Second-order bounds on the inverse-distance sum at H in hydrogen sulfide

Hydrogen sulfide, H₂S, lies in the yz plane, with z pointing from S along the bisector of its two equal bonds. It has S–H = 1.35 Å and ∠HSH = 92°. Ĥ is the Coulomb Hamiltonian of 8 electrons (10 more are frozen) in 6 orbitals: 4a₁² 2b₂² 5a₁² 2b₁² of Hartree–Fock (RHF) in cc-pVDZ, and the 2 virtual combinations closest to the STO-3G space. Its rounded integrals define a finite-basis problem, not the continuum one. Energies are in Eh, with totals counted from E(RHF) = −398.694 Eh. The Fock levels are 4a₁ −0.976 (73% on S), 2b₂ −0.581 (52% on H), 5a₁ −0.495 (79% on S), 2b₁ −0.380 (100% on S), 3b₂ 0.370 (52% on S) and 6a₁ 0.446 (52% on H). Percentages are uncertified weights of orbitals on sets of like atoms and, below, of vectors in excitations i → a of the RHF determinant (only the largest are listed).

ψ is the lowest of 37 ¹A₁ states (in C₂v), and A is the inverse-distance sum at H, Σ1/r over the active electrons, with r measured from the H nucleus, averaged over the 2 such atoms (in a₀⁻¹). Operators are projected on these states. Enclose ⟨A⟩ in ψ with a width quadratic in the error of the trial states φ: the normalized Møller–Plesset wavefunctions through a given order. A sharp floor under the second level may be used. Bounds are rounded outwards. Widths are taken from the printed bounds; other table entries, intermediate steps and diagnostics use unrounded values.

As exceptions, shares of the width and ratios quoted in the text come from the printed numbers. The bound s on the sine of φ's angle to ψ is rounded up.

The one-electron matrix of A has the rounded eigenvalues 0.291, 0.338, 0.391, 0.473, 0.76, 0.764. Filling the unrounded ones from either end with 4 pairs gives A₋ = 2.98 ≤ A ≤ A₊ = 4.78. The second ¹A₁ level (63% 5a₁ → 6a₁), rounded down, is β = 0.550. A verified Cholesky factorization of Ĥ − β plus a rank-one term proves that only ψ lies below it (this step needs the whole matrix, and is not timed below). Let E and a be the means in φ, r = (Ĥ − E)φ, σ = ‖r‖ and f = (A − a)φ. By Temple and Eckart, the sine of φ's angle to ψ is at most s = σ/√(σ² + (β − E)²).

For x ⊥ φ, subtracting [Ĥ, |x⟩⟨φ| − |φ⟩⟨x|] from A leaves ⟨A⟩ unchanged since ψ is an eigenstate (the hypervirial theorem). In φ, the mean becomes a′ = a − 2⟨r, x⟩ and the spread ρ = ‖f − Kx‖, where K is Ĥ − E projected off φ. Splitting ψ along and across φ then puts ⟨A⟩ between a′ ∓ 2sρ + s²(A∓ − a′ ∓ 2σ‖x‖), and solving Kx ≈ f removes the term linear in s.

Order 3 has E = −0.0337 and σ = 0.01175, so s = 0.01175/√(0.01175² + 0.5837²) ≈ 0.0202. It has a = 3.635632, ‖f‖ = 0.3001 and ⟨r, f⟩ = −0.000205. On f, K has mean 0.77837 and root mean square 0.78838, so the best multiple is x = (0.77837/0.78838²) f = 1.25 f, with ρ = 0.3001×√(1 − (0.77837/0.78838)²) ≈ 0.0477. With x minimizing ρ among m vectors f, Kf, …:
m | ms | ρ | ‖x‖ | a′ | 2sρ | lower | upper
0 | – | 0.300 | 0 | 3.635632 | 0.0121 | 3.623 | 3.649
1 | 0.7 | 0.0477 | 0.376 | 3.636146 | 0.00192 | 3.6339 | 3.6386
2 | 2 | 0.0119 | 0.394 | 3.636256 | 0.000478 | 3.6355 | 3.6373
4 | 4 | 0.00118 | 0.396 | 3.636274 | 4.75×10⁻⁵ | 3.63595 | 3.63679
8 | 6 | 4.03×10⁻⁵ | 0.396 | 3.636284 | 1.62×10⁻⁶ | 3.63601 | 3.63676

At m = 4 the bounds are 3.636274 − 4.75×10⁻⁵ − 0.000405×(0.656 + 0.0093) and 3.636274 + 4.75×10⁻⁵ + 0.000405×(1.144 + 0.0093). The two terms in ρ are then 11% of the width, against 93% at m = 0. The last x is 60% 2b₂ → 3b₂, 33% 5a₁ → 6a₁ and 4.4% 4a₁ → 6a₁, and its largest contributions to a′ − a are 0.00052 (5a₁ → 6a₁), 0.00018 (2b₂ 5a₁ → 3b₂ 6a₁) and 0.00012 (2b₂² 5a₁ → 3b₂² 6a₁).

Diagonalization gives 3.6362908, from which these errors are counted. Each row uses the first m within 15% of its best width, and the last column divides its width by 0.00585, the distance from RHF's 3.63044 to the uncertified true 3.63629 (A₋ or A₊ marks a bound no better than that):
φ | dimension | σ | s | error of a | of the last a′ | width at m = 0 | m used | lower | upper | relative width
RHF | 1 | 0.216 | 0.366 | −0.0058 | −0.0017 | 0.75 | 4 | 3.51 | 3.82 | 53
order 1 | 18 | 0.0736 | 0.126 | −0.0046 | −0.00011 | 0.19 | 4 | 3.624 | 3.656 | 5.5
order 2 | 37 | 0.0287 | 0.0492 | −0.0018 | −3.0×10⁻⁵ | 0.065 | 4 | 3.6344 | 3.6392 | 0.82
order 3 | 37 | 0.0117 | 0.0202 | −0.00066 | −6.6×10⁻⁶ | 0.026 | 4 | 3.63595 | 3.63679 | 0.14
order 4 | 37 | 0.00485 | 0.00832 | −0.00023 | −1.3×10⁻⁶ | 0.011 | 8 | 3.63624 | 3.63637 | 0.022
order 6 | 37 | 0.000821 | 0.00141 | −2.6×10⁻⁵ | −4.8×10⁻⁸ | 0.0018 | 8 | 3.6362892 | 3.6362931 | 0.00067

From order 1 to order 6, s falls 89-fold, the plain width 110-fold and the corrected one 8200-fold. The RHF value, 3.63044135, is first excluded by order 2, and order 6 proves that correlation in this space raises ⟨A⟩ by 0.0058478 to 0.0058518 a₀⁻¹. Of the uncertified shift, 0.00585, changes of occupation (chiefly 4a₁ −0.006, 2b₂ −0.026, 5a₁ −0.018, 3b₂ +0.028 and 6a₁ +0.023) supply 0.00460. The other 0.00125 is off-diagonal, A_pq times the density matrix, with its largest terms from 5a₁–6a₁ (2×0.133×0.0140 ≈ 0.0037), 4a₁–5a₁ (2×0.142×(−0.00757) ≈ −0.0021) and 4a₁–6a₁ (2×0.0815×(−0.00510) ≈ −0.00083).

Changing S–H from 1.35 Å, with new orbitals, order 6 gives:
S–H | RHF | range | s | m | ρ | a′ | lower | upper
1.20 Å | 3.9663 | [3.26, 5.12] | 0.00068 | 8 | 2.0×10⁻⁵ | 3.9690117 | 3.9690113 | 3.9690123
1.60 Å | 3.1806 | [2.58, 4.31] | 0.0042 | 8 | 8.0×10⁻⁵ | 3.194809 | 3.194798 | 3.194830
1.80 Å | 2.8995 | [2.32, 4.01] | 0.0086 | 8 | 0.00014 | 2.92372 | 2.92367 | 2.92381
2.20 Å | 2.4848 | [1.93, 3.57] | 0.028 | 8 | 0.00026 | 2.5383 | 2.5378 | 2.5392

So ⟨A⟩ falls at each step from 1.20 Å to 2.20 Å.